Casimir bounds for spins 1 on a polyhedron of 8 triangles and 1 quadrilateral

All 7 sites have spin s = 1. H = Σ J Sᵢ·Sⱼ over 14 bonds:
J = 3 on 1–2, 1–4, 1–6, 2–3, 3–5, 4–7, 5–7, 6–7
J = 1 on 2–4, 2–6, 3–4, 3–6, 4–5, 5–6
Bound E₀, the lowest of its 2187 energies, by splitting H into solvable pieces.

Bounds are rounded outwards (lower ones down, upper ones up). Gaps, the slack and its shares come from the printed numbers.

If H is a sum of pieces, E₀ is at least the sum of their lowest eigenvalues. S(A) sums the spins on the sites A, so S(A)² = Σ s(s+1) + 2Σ Sᵢ·Sⱼ. Two such spins of sizes a and b, coupled to c (written a ⊗ b → c), have S(A)·S(B) = [c(c+1) − a(a+1) − b(b+1)]/2. Images are under the 4 symmetries generated by (4 6) and (1 7)(2 5).

Minimizing each bond, E₀ ≥ −8×3×1×(1 + 1) − 6×1×(1 + 1) = −60. That would need S₄·S(1,2,3,5,7) = −5×2 = −10, below its minimum −6.

A star is a site with some of its neighbours. A linear program shares the couplings among stars:
  0.5 S₂·S(1,3,4,6) ≥ −0.5×1×(4 + 1) = −2.5; likewise S₅·S(3,4,6,7)
  0.5 S₄·S(1,2,5,7) ≥ −0.5×1×(4 + 1) = −2.5; likewise S₆·S(1,2,5,7)
  2.5 S₁·S(2,4,6) ≥ −2.5×1×(3 + 1) = −10; likewise S₇·S(4,5,6)
  S₃·S(2,4,5) ≥ −1×(3 + 1) = −4; likewise S₃·S(2,5,6)
  0.5 S₃·S(2,5) ≥ −0.5×1×(2 + 1) = −1.5
Pairs in several pieces get their full J: 2.5 + 0.5 = 3 on 1–2, 1–4; 2×1 + 2×0.5 = 3 on 2–3; 2×0.5 = 1 on 2–4 (and pairs equivalent by symmetry). So E₀ ≥ −2×2.5 − 2×2.5 − 2×10 − 2×4 − 1.5 = −39.5. No weights do better: ⟨Sᵢ·Sⱼ⟩ = −1.25 on 1–2, 5–7; −1.375 on 1–4, 1–6, 4–7, 6–7; −1.5 on 2–3, 3–5; −1.125 on 2–4, 2–6, 4–5, 5–6; −1 on 3–4, 3–6 obeys all such inequalities at this energy. But it makes S(1,2,4)² = 6 + 2×(−1.25 − 1.375 − 1.125) = −1.5, below its minimum 0.

Adding triangles:
  S₁·S(2,4,6) ≥ −1×(3 + 1) = −4; likewise S₇·S(4,5,6)
  S₄·S(1,3,7) ≥ −1×(3 + 1) = −4; likewise S₆·S(1,3,7)
  0.5 S(1,2,4)² ≥ 0; likewise S(1,2,6)², S(4,5,7)² and S(5,6,7)²
  3 S₃·S(2,5) ≥ −3×1×(2 + 1) = −9
Pairs in several pieces get their full J: 3×1 = 3 on 1–2, 1–4 (and pairs equivalent by symmetry). Subtract the squares' s(s+1) terms, 6×2 = 12. So E₀ ≥ −2×4 − 2×4 − 9 − 12 = −37. Bicliques such as S(4,6)·S(1,2,3,5,7) gain nothing.

S(A)², S(B)² and S(A)·S(B) commute, so mixed pieces are solvable too, bonded or not:
  3 S₁·S(2,4,6) + 0.5 S(2,4,6)² is least at 1 ⊗ 3 → 2: 3×(−4) + 0.5×12 = −6 [2 images]
  S₃·S(2,4,5) ≥ −1×(3 + 1) = −4; likewise S₃·S(2,5,6)
  S₃·S(2,5) ≥ −1×(2 + 1) = −3
  −2 S₄·S₆ ≥ −2×1×1 = −2
Pairs in several pieces get their full J: 3×1 = 3 on 2–3; 2×1 − 2 = 0 on 4–6 (and pairs equivalent by symmetry). Subtract the squares' s(s+1) terms, 3×2 = 6. So E₀ ≥ −2×6 − 2×4 − 3 − 2 − 6 = −31.

Any state's mean energy bounds E₀ from above. A collinear state with 2, 4, 5, 6 down frustrates 2–4, 2–6, 4–5, 5–6 and gives −8×3 − 2×1 + 4×1 = −22. In a coupled state Sᵢ acts as gᵢS(A) (projection theorem), with g = 1 at first. Joining A to B adds the energy K times the product S(A)·S(B), where K = Σ J gᵢgⱼ over the bonds between them:
  Align S(1,3) to 2: g = 1/2.
  Align S(4,5,6) to 3: g = 1/3, inner bonds 2×1×1 = 2.
  S(4,5,6) with S₇, 3 ⊗ 1 → 2: product (6 − 12 − 2)/2 = −4, K = 3×3×(1/3) = 3, energy −12; g scales by (12 − 4)/6 = 4/3 and −1/3.
  S₂ with S(4,5,6,7), 1 ⊗ 2 → 3: product (12 − 2 − 6)/2 = 2, K = 2×1×(4/9) = 8/9, energy 16/9; g scales by (2 + 2)/12 = 1/3 and 2/3.
  S(1,3) with S(2,4,5,6,7), 2 ⊗ 3 → 1: product (2 − 6 − 12)/2 = −8, K = 2×3×(1/3)×(1/2) + 3×3×(8/27)×(1/2) + 2×1×(8/27)×(1/2) = 71/27, energy −568/27.
So E₀ ≤ 2 − 12 + 16/9 − 568/27 = −790/27, with S = 1.

method | certified E₀ | relative gap to −30.209
14 bonds | ≥ −60.000 | 98.6%
+ 93 stars | ≥ −39.500 | 31%
+ 8 triangles | ≥ −37.000 | 22%
+ 35 bicliques | ≥ −37.000 | 22%
6 pieces as above | ≥ −31.000 | 2.6%
SDP, ⟨O†O⟩ ≥ 0 for O linear in the spins (10 moments, <0.1 s) | ≥ −44.001 | 46%
SDP, O quadratic (95 moments, <0.1 s) | ≥ −30.347 | 0.46%
collinear | ≤ −22.000 | 27%
coupled | ≤ −29.259 | 3.1%
diagonalization (blocks ≤ 105, <0.1 s) | −30.210 to −30.209 | 0

Uncertified ⟨Sᵢ·Sⱼ⟩, averaged over images, in the ground state (coupled state in brackets): −1.238 (−1.333) on 1–2, −1.336 (−1.259) on 1–4, −1.409 (−1.259) on 2–3, 0.886 (0.944) on 2–4, −0.919 (−1.185) on 3–4. The last split's slack, −30.209 + 31 = 0.791, divides among its pieces by how far their means in that state (from unrounded correlations) exceed their minima:
piece | mean | minimum | share with images
S₃·S(2,4,5) | −3.737 | −4 | 66%
S₃·S(2,5) | −2.82 | −3 | 23%
3 S₁·S(2,4,6) + 0.5 S(2,4,6)² | −5.958 | −6 | 11%
−2 S₄·S₆ | −2 | −2 | 0%

Diagonalization finds S = 1 for the ground state. It puts other total spins, led by 0, above −28.418, so at least 1.791 higher.